24 spin-polarized fermions on Haldane's sphere at 2l = 30 with dipolar repulsion

N = 24 spin-polarized fermions share the 31 orbitals of one Landau level on a sphere, a finite shell with l = 15. That is the value 2l = (5/4) N of the conjugate Laughlin ν = 4/5 state. With n_m the number of pairs of angular momentum 2l − m (m odd), and Haldane's pseudopotentials V_m as coefficients,
H = 2.4006 n₁ + 0.3158 n₃ + 0.1457 n₅ + 0.0907 n₇ + 0.065 n₉ + 0.0506 n₁₁ + 0.0417 n₁₃ + 0.0357 n₁₅ + 0.0315 n₁₇ + 0.0286 n₁₉ + 0.0264 n₂₁ + 0.0249 n₂₃ + 0.0238 n₂₅ + 0.0231 n₂₇ + 0.0227 n₂₉.
These are the rounded values for 10/r³ in the n = 0 Landau level, with r the chord in magnetic lengths ℓ and radius √15. There is no neutralizing background. Bound the ground-state energy E.

Bounds are rounded outwards (lower ones down, upper ones up), and the certificate's constant down. Gaps come from the printed numbers, and the shares of the excess are rounded to sum to 100%.

The 15 numbers n_m ≥ 0 sum to 276. Spread evenly over the pair states they give 107.377, the mean energy of all 2,629,575 states. The occupations 1111000111111111111000111111110 of the L_z orbitals give E ≤ 102.440. An unrestricted determinant (0.3 s) gives E ≤ 101.175. The best vector in 48,417 occupation states (37 s) gives E ≤ 100.783. Gaps to the best upper bound are given as shares of the 6.594 gained below that mean.

Minimizing ⟨H⟩ over mean n_m, under conditions that every state obeys, bounds E from below. The rank-k density multipole has the square G_k = 24 + 2 Σ R_k(m) n_m ≥ 0, where the 6j symbol in R_k(m) = 31(−1)^m{15 15 30−m; 15 15 k} makes it a polynomial in x = (30 − m)(31 − m)/480 − 1: R₁ = x, R₂ = (480 x² + x − 160)/319. The seven holes form h_m = n_m − (17/31) w_m ≥ 0 pairs in a channel of w_m states, so n₁ ≥ 1003/31, n₃ ≥ 935/31, n₅ ≥ 867/31 and so on.
With G₁ alone, the minimum 17.800 has n₉ ≈ 266.34 and n₁₁ = 396/41, where R₁ ≈ −0.038, −0.208 and G₁ = 0. Dually, with rounded multipliers, every V_m ≥ 0.0681 + 0.0843 R₁, and Σ R_k n_m ≥ −12, so E ≥ 276·0.0681 − 12·0.0843 ≥ 17.784.
With G₁ and G₂ alone, the minimum 26.947 has n₅ ≈ 118.54, n₇ ≈ 89.74 and n₂₉ ≈ 67.73, where R₂ ≈ −0.312, −0.467, 0.988 and G₁ = G₂ = 0. Dually, again with rounded multipliers, every V_m ≥ 0.1103 + 0.1906 R₁ + 0.1034 R₂, so E ≥ 276·0.1103 − 12·0.2940 ≥ 26.914.
With G₁, …, G₃ alone, the minimum 38.960 has n₃ ≈ 81.31, n₅ ≈ 62.14, n₁₅ ≈ 12.68 and n₁₇ ≈ 119.87, where R₃ ≈ −0.388, −0.426, 0.440, 0.337 and G₁ = G₂ = G₃ = 0.
With G₁, …, G₄ alone, the minimum 56.281 has n₁ ≈ 7.39, n₃ ≈ 101.11, n₁₁ ≈ 22.99, n₁₃ ≈ 114.57 and n₂₉ ≈ 29.94, where R₄ ≈ −0.174, −0.403, 0.230, −0.034, 0.958 and G₁ = G₂ = G₃ = G₄ = 0.
Each row gives the bound, and the multipole that its minimum violates most, both from unrounded n_m.
conditions | E ≥ | gap | worst multipole | time
G_k, k ≤ 1 | 17.800 | 1258% | G₂ = −251 | <1 ms
G_k, k ≤ 2 | 26.947 | 1120% | G₃ = −249 | <1 ms
G_k, k ≤ 3 | 38.960 | 938% | G₄ = −155 | 1 ms
G_k, k ≤ 4 | 56.281 | 675% | G₅ = −152 | 1 ms
G_k, k ≤ 5 | 79.318 | 326% | G₆ = −68 | 2 ms
G_k, k ≤ 6 | 84.033 | 254% | G₁₀ = −46 | 2 ms
G_k, k ≤ 8 | 84.500 | 247% | G₁₀ = −93 | 4 ms
G_k, k ≤ 10 | 84.874 | 241% | G₁₁ = −61 | 5 ms
G_k, k ≤ 12 | 86.975 | 209% | G₁₃ = −57 | 7 ms
G_k, k ≤ 16 | 89.331 | 174% | G₁₉ = −14 | 8 ms
G_k, k ≤ 20 | 89.413 | 172% | G₂₉ = −1.2 | 20 ms
G_k, k ≤ 28 | 89.430 | 172% | G₂₉ = −1.6 | 20 ms
G_k, k ≤ 30 | 89.433 | 172% | all ≥ 0 | 20 ms
all G_k, holes | 100.654 | 2.0% | all ≥ 0 | 60 ms

A rounded certificate for the full linear program subtracts
0.07907 G₁ + 0.04453 G₂ + 0.01214 G₃ + 0.00109 G₆ + 0.00054 G₇ + 0.00003 G₁₂ + 0.00014 G₁₈ + 0.00012 G₁₉ + 2.11148 h₁ + 0.11893 h₃ + 0.01252 h₅ + 0.00048 h₁₁ + 0.00049 h₁₃ + 0.00009 h₂₇
from H, leaving the constant 68.970009 and pair energies ≥ 0.114792. So E ≥ 276·0.114792 + 68.970009 ≥ 100.652. The best trial state's excess of 0.131 over that sits, by unrounded values, in h₅ (46%), G₃ (23%), G₂ (15%), G₆ (6%) and h₃ (4%), with the other 6% in smaller terms. The unrounded certificate, which isn't printed, proves the stronger 100.654.

For cubic O, O†O + OO† has no three-body part, so it constrains the n_m too. Its positivity for O = a†a†a† (T1: 41 blocks up to 5×5, 70 ms) leaves the bound as it is. Adding O = a†a†a (T2: 45 blocks up to 15×15, 0.3 s) gives 100.742 (gap 0.62%). In all, 100.742 ≤ E ≤ 100.783, with the lower bound from the run with T2, whose own certificate isn't printed.

The mean n_m for m ≤ 19 at each optimum, and the structure factor from all the unrounded n_m (uncertified):
m | x | spread evenly | linear program | + T1, T2 | best trial
1 | 0.81 | 35.02 | 32.35 | 32.35 | 32.35
3 | 0.58 | 32.65 | 30.16 | 30.16 | 30.20
5 | 0.35 | 30.27 | 27.97 | 31.74 | 32.79
7 | 0.15 | 27.90 | 39.34 | 31.39 | 29.85
9 | −0.04 | 25.52 | 23.94 | 26.46 | 26.16
11 | −0.21 | 23.15 | 21.39 | 22.89 | 23.03
13 | −0.36 | 20.77 | 19.19 | 20.14 | 20.38
15 | −0.50 | 18.40 | 17.14 | 17.72 | 18.08
17 | −0.62 | 16.03 | 15.47 | 15.69 | 15.95
19 | −0.73 | 13.65 | 15.23 | 13.60 | 13.81
G_k/24 for k = 1, …, 12, linear program: 0, 0, 0, 0.53, 0.75, 0, 0, 0.34, 0.54, 0.47, 0.09, 0.
+ T1, T2: 0.00, 0.01, 0.06, 0.51, 0.48, 0.22, 0.19, 0.25, 0.33, 0.33, 0.30, 0.29.
Best trial: 0.00, 0.02, 0.10, 0.43, 0.47, 0.28, 0.21, 0.22, 0.28, 0.33, 0.35, 0.33.

Adding ⟨H⟩ ≤ 100.784 (just above the upper bound) and extremizing each quantity proves that every ground state has 32.35 ≤ ⟨n₁⟩ ≤ 32.38, 30.16 ≤ ⟨n₃⟩ ≤ 30.62, 3.98 ≤ ⟨G₅⟩ ≤ 17.48 and G₁ ≤ 0.449. As L(L + 1) = 240 G₁, its angular momentum is L ≤ 9, out of a possible 84.